Exactly solvable pieces for the SU(4) Heisenberg model on the rhombohedral lattice, J = (1, 3/4)

SU(4) spins, each with four colours, sit on the infinite rhombohedral lattice (triangular layers in ABC stacking). Its 3D cell has one site (A), and A(1,−1,0) is A shifted by (1,−1,0) cells. Each cell's six bonds form two symmetry classes:
class 1, J₁ = 1: A–A(1,−1,0), A–A(1,0,1), A–A(0,1,1) (in a layer, making sheets)
class 2, J₂ = 3/4: A–A(1,0,0), A–A(0,1,0), A–A(0,0,1) (between layers, making a connected net)
H = Σ J Pᵢⱼ counts each bond once, and Pᵢⱼ swaps two sites' colours. Bound the ground-state energy per site, e.

Decimal bounds are rounded outwards (lower ones down, upper ones up). Gaps and percentages come from the printed numbers.

Let pₖ be the mean of ⟨P⟩ over class k. The classes have 3 and 3 bonds per site, so e = 3p₁ + (9/4)p₂. An operator inequality on a small piece, averaged over its symmetry copies, constrains p₁ and p₂ in any state. Minimizing e under such constraints gives a lower bound. A piece's sites are numbered as listed. The sum C of all swaps within a set equals Σ (column − row) over the boxes of its Young diagram, which has at most four rows, and subsets' diagrams combine by the Littlewood–Richardson rule. Diagrams are given by row lengths, in the order of the C terms.

Single bonds allow −1 ≤ p₁, p₂ ≤ 1, so e ≥ −21/4, with the optimum p = (−1, −1).

Stars.
(a) On the six-arm star {A, A(1,−1,0), A(−1,1,0), A(1,0,1), A(−1,0,−1), A(0,1,1), A(0,−1,−1)}, P₁₂+P₁₃+P₁₄+P₁₅+P₁₆+P₁₇ = C(1…7) − C(2…7) has minimum −3, at [2³,1] [2³] (C = −6, −3), [3,2,1,1] [3,2,1] (C = −3, 0) and [4,1³] [4,1,1] (C = 0, 3), and next −2. Its six bonds of class 1 give 6p₁ ≥ −3, which the last optimum's −6 violates.
(b) On the twelve-arm star {A, A(1,0,0), A(−1,0,0), A(0,1,0), A(0,−1,0), A(0,0,1), A(0,0,−1), A(1,−1,0), A(−1,1,0), A(1,0,1), A(−1,0,−1), A(0,1,1), A(0,−1,−1)}, P₁₂+P₁₃+P₁₄+P₁₅+P₁₆+P₁₇+P₁₈+P₁₉+P₁,₁₀+P₁,₁₁+P₁,₁₂+P₁,₁₃ = C(1…13) − C(2…13) has minimum −3, at [4³,1] [4³] (C = 3, 6), [5,4,3,1] [5,4,3] (C = 6, 9), [5,5,2,1] [5,5,2] (C = 9, 12) and others, and next −2. Its six class-1 and six class-2 bonds give 6p₁ + 6p₂ ≥ −3, which the last optimum's −12 violates.
By (a) and (b), e = (1/8)(6p₁) + (3/8)(6p₁ + 6p₂) ≥ −3/8 − 9/8 = −3/2, now at p = (−1/2, 0).

Simplices gain nothing, as p = (−1/2, 0) still satisfies all 3 inequalities kept for these pieces, which aren't listed here.

Complete multipartite pieces.
(c) On the complete bipartite graph of 2 + 3 sites {A, A(1,−1,0), A(1,0,0), A(1,0,1), A(0,−1,−1)}, P₁₃+P₁₄+P₁₅+P₂₃+P₂₄+P₂₅ = C(1…5) − C(3…5) − C(1,2) has minimum −4, at [2,1³] [2,1] [1,1] (C = −5, 0, −1), and next −3, for example at [2,1³] [1³] [2] (C = −5, −3, 1). Its bonds 1–4, 1–5, 2–4, 2–5 (class 1) and 1–3, 2–3 (class 2) give 4p₁ + 2p₂ ≥ −4, which the last optimum's −2 satisfies.
They gain nothing, as p = (−1/2, 0) still satisfies all 5 inequalities kept for these pieces. The others aren't listed here.

Pieces with weighted inner bonds gain nothing, as p = (−1/2, 0) still satisfies all 67 inequalities kept for these pieces, which aren't listed here.

Trial states give upper bounds.
A group of n sites, antisymmetrized in n colours, has P = −1 inside. Between groups of n and m sites with s colours in common, ⟨P⟩ = s/(nm).
Colour {A} with 1 and {A(−1,0,0), A(0,−1,0), A(0,0,1)} with 2,3,4, and repeat by (1,1,1), (1,−1,1) and (1,−1,−1). Then p₁ = (3 × (−1) + 6 × 0 + 3 × 1/3)/12 = −1/6 and p₂ = (6 × 0 + 6 × 1/3)/12 = 1/6, so e ≤ −1/8 = −0.125.
Colour {A, A(−1,0,0), A(0,−1,0), A(0,0,1)} with 1,2,3,4, and repeat by (1,1,1), (1,−1,1) and (1,−1,−1). Then p₁ = (3 × (−1) + 9 × 1/4)/12 = −1/16 and p₂ = (3 × (−1) + 9 × 1/4)/12 = −1/16, so e ≤ −21/64 < −0.3281.
Random colours have e = 21/16, and the second state gains 105/64 on that.

Each row keeps the pieces above it, except in the last column. Gaps run from the exact fractions above to the −21/64 of the second state, relative to that gain.
pieces added | inequalities kept for these pieces (the strongest for each left side) | e ≥ | gap | e ≥ from these and single bonds
single bonds | 4 | −5.2500 | 300% | −5.2500
stars | 7 | −1.5000 | 71% | −1.5000
simplices | 3 | −1.5000 | 71% | −5.2500
complete multipartite pieces | 5 | −1.5000 | 71% | −3.0000
pieces with weighted inner bonds | 67 | −1.5000 | 71% | −3.0000
The last column also rests on:
  4p₁ + 4p₂ ≥ −4, from equal weights on the complete bipartite graph of 2 + 4 sites {A, A(1,0,0), A(0,1,0), A(0,0,−1), A(1,−1,0), A(1,0,1)}
  10p₁ + 10p₂ ≥ −10, from weights 3 (3–5, 3–6, 4–5, 4–6) and 1 (1–3, 1–4, 1–5, 1–6, 2–3, 2–4, 2–5, 2–6) on the octahedron {A, A(1,1,1), A(1,0,0), A(0,1,1), A(0,1,0), A(1,0,1)}
  for complete multipartite pieces, e = (3/8)(4p₁ + 2p₂) + (3/8)(4p₁ + 4p₂) ≥ −3/2 − 3/2 = −3
  for pieces with weighted inner bonds, e = (3/4)p₁ + (9/40)(10p₁ + 10p₂) ≥ −3/4 − 9/4 = −3
Of the inequalities kept in all rows together, 77 aren't printed above, as no bound in the table needs them.

So −1.5000 ≤ e ≤ −0.3281. The second state leaves slack 21/8 in (a) and 9/4 in (b). Multiplied by 1/8 and 3/8, that is 28% and 72% of the gap of 75/64. With e ≤ −21/64, single bonds and the lettered inequalities force −0.500 ≤ p₁ ≤ 0.641; p₂ ≤ 0.521.

Varying J₂ alone also uses:
  6p₂ ≥ −3, from equal weights on the six-arm star {A, A(1,0,0), A(−1,0,0), A(0,1,0), A(0,−1,0), A(0,0,1), A(0,0,−1)}
The bound is then a broken line:
J₂ | optimal p | e ≥
0 to 1 | (−1/2, 0) | −3/2
1 to 2 | (0, −1/2) | −(3/2)J₂